Seven quantum particles joined as a network of 9 bonds: bounds from springs

Seven distinguishable particles of mass 1, except that numbers 3 and 7 have mass 4, move in the two-dimensional continuum at zero total momentum. They are bonded along 12, 14, 17, 23, 25, 34, 46, 56, 57, and H = Σpᵢ²/2mᵢ + Σ_bonds v(r), with ħ = 1. Bound the ground-state energy E for v = −1/r and v = r⁴.

Bounds are rounded outwards (lower ones down, upper ones up), and the constants in their formulas in the safe direction. Percentages come from the printed numbers.

If the kinetic energy is at least Σap², with each p conjugate to its bond, then E is at least the sum of the lowest levels e(a) of ap² + v. The naive split divides each particle's 1/2m equally among its bonds. Any springs kr²/2 on the bonds give a split that wastes nothing: if their ground state has ⟨r²⟩ = D on a bond, then a = kD²/2 and p = Σₗ⟨rₗ·r⟩pₗ/⟨r²⟩ (optimized Hall–Post). In the tables D, a and e are rounded down in turn, and sums count each bond of a row. For k = 1 the normal modes' z = ω² solve (4z³ − 30z² + 56z − 17)(4z³ − 30z² + 64z − 39) = 0, and are 0.375, 1.07, 2.12, 2.39, 4.32, 4.73, so Σω = ΣD ≈ 8.90.
bonds | naive a | D | a
12 | 1/6 + 1/6 = 1/3 | 1.05070 | 0.55198
14, 25 | 1/6 + 1/6 = 1/3 | 1.06725 | 0.56951
17, 23 | 1/6 + 1/16 = 11/48 | 0.85397 | 0.36463
34, 57 | 1/16 + 1/6 = 11/48 | 0.85798 | 0.36806
46, 56 | 1/6 + 1/4 = 5/12 | 1.14560 | 0.65619

For v = −1/r, scaling gives e(a) = −1/a. The best springs obey k ∝ 1/D^(3/2), solved by iteration (0.05 s) and rounded.
bond | naive e | e at k = 1 | tuned k | D | a | e
12 | −3.000 | −1.812 | 0.62 | 1.2643 | 0.4955 | −2.019
14 (×2) | −3.000 | −1.756 | 0.57 | 1.3350 | 0.5079 | −1.969
17 (×2) | −4.364 | −2.743 | 1 | 0.9188 | 0.4220 | −2.370
34 (×2) | −4.364 | −2.717 | 0.95 | 0.9527 | 0.4311 | −2.320
46 (×2) | −2.400 | −1.524 | 0.39 | 1.7157 | 0.5740 | −1.743
Summing over bonds gives E ≥ −31.256 (naive), −19.292 (k = 1) and −18.823 (tuned k). Parabolas α + 1.66 kr²/2 that touch v lie above it, so envelope theory gives Σα + Σω ≤ −14.098 + 7.293 × √1.66, and E ≤ −4.701. A Gaussian with variances sD has ⟨H⟩ ≤ 1.8231/s − 10.380/√s, so E ≤ −14.774 at s = 0.123. Write it as exp(−ρ²/4s). Any function of this hyperradius ρ sees at most −0.60770∇² − 33.654/ρ in 12 dimensions, the operator that reproduces those terms, so E ≤ −15.402.
Thus −18.823 ≤ E ≤ −15.402. Relative to the best upper bound, the three splits fall short by 103%, 25% and 22%, and the envelope misses by 69%. Tuning the springs closes 12% of the gap left at k = 1.

For v = r⁴, scaling gives e(a) ≥ 2.34482 a^(2/3). The best springs obey k ∝ D, solved by iteration (0.05 s) and rounded.
bond | naive e | e at k = 1 | tuned k | D | a | e
12 | 1.127 | 1.5778 | 0.95 | 1.09772 | 0.57236 | 1.6164
14 (×2) | 1.127 | 1.6110 | 0.96 | 1.10849 | 0.58980 | 1.6490
17 (×2) | 0.878 | 1.1967 | 0.8 | 0.93071 | 0.34648 | 1.1567
34 (×2) | 0.878 | 1.2042 | 0.8 | 0.93314 | 0.34830 | 1.1607
46 (×2) | 1.308 | 1.7706 | 1 | 1.15990 | 0.67268 | 1.8001
Summing over bonds gives E ≥ 9.509 (naive), 13.1428 (k = 1) and 13.1494 (tuned k). Parabolas α + 2.78 kr²/2 that touch v lie below it, so envelope theory gives Σα + Σω ≥ −3.529 + 8.473 × √2.78, and E ≥ 10.598. A Gaussian with variances sD has ⟨H⟩ ≤ 2.1183/s + 78.619 s², so E ≤ 13.354 at s = 0.238. Functions of its hyperradius see at most −0.70610∇² + 0.46798 ρ⁴ in 12 dimensions, so E ≤ 13.292.
Thus 13.1494 ≤ E ≤ 13.292. Relative to the best upper bound, the three splits fall short by 28%, 1.1% and 1.1%, and the envelope misses by 20%. Tuning the springs closes 4% of the gap left at k = 1.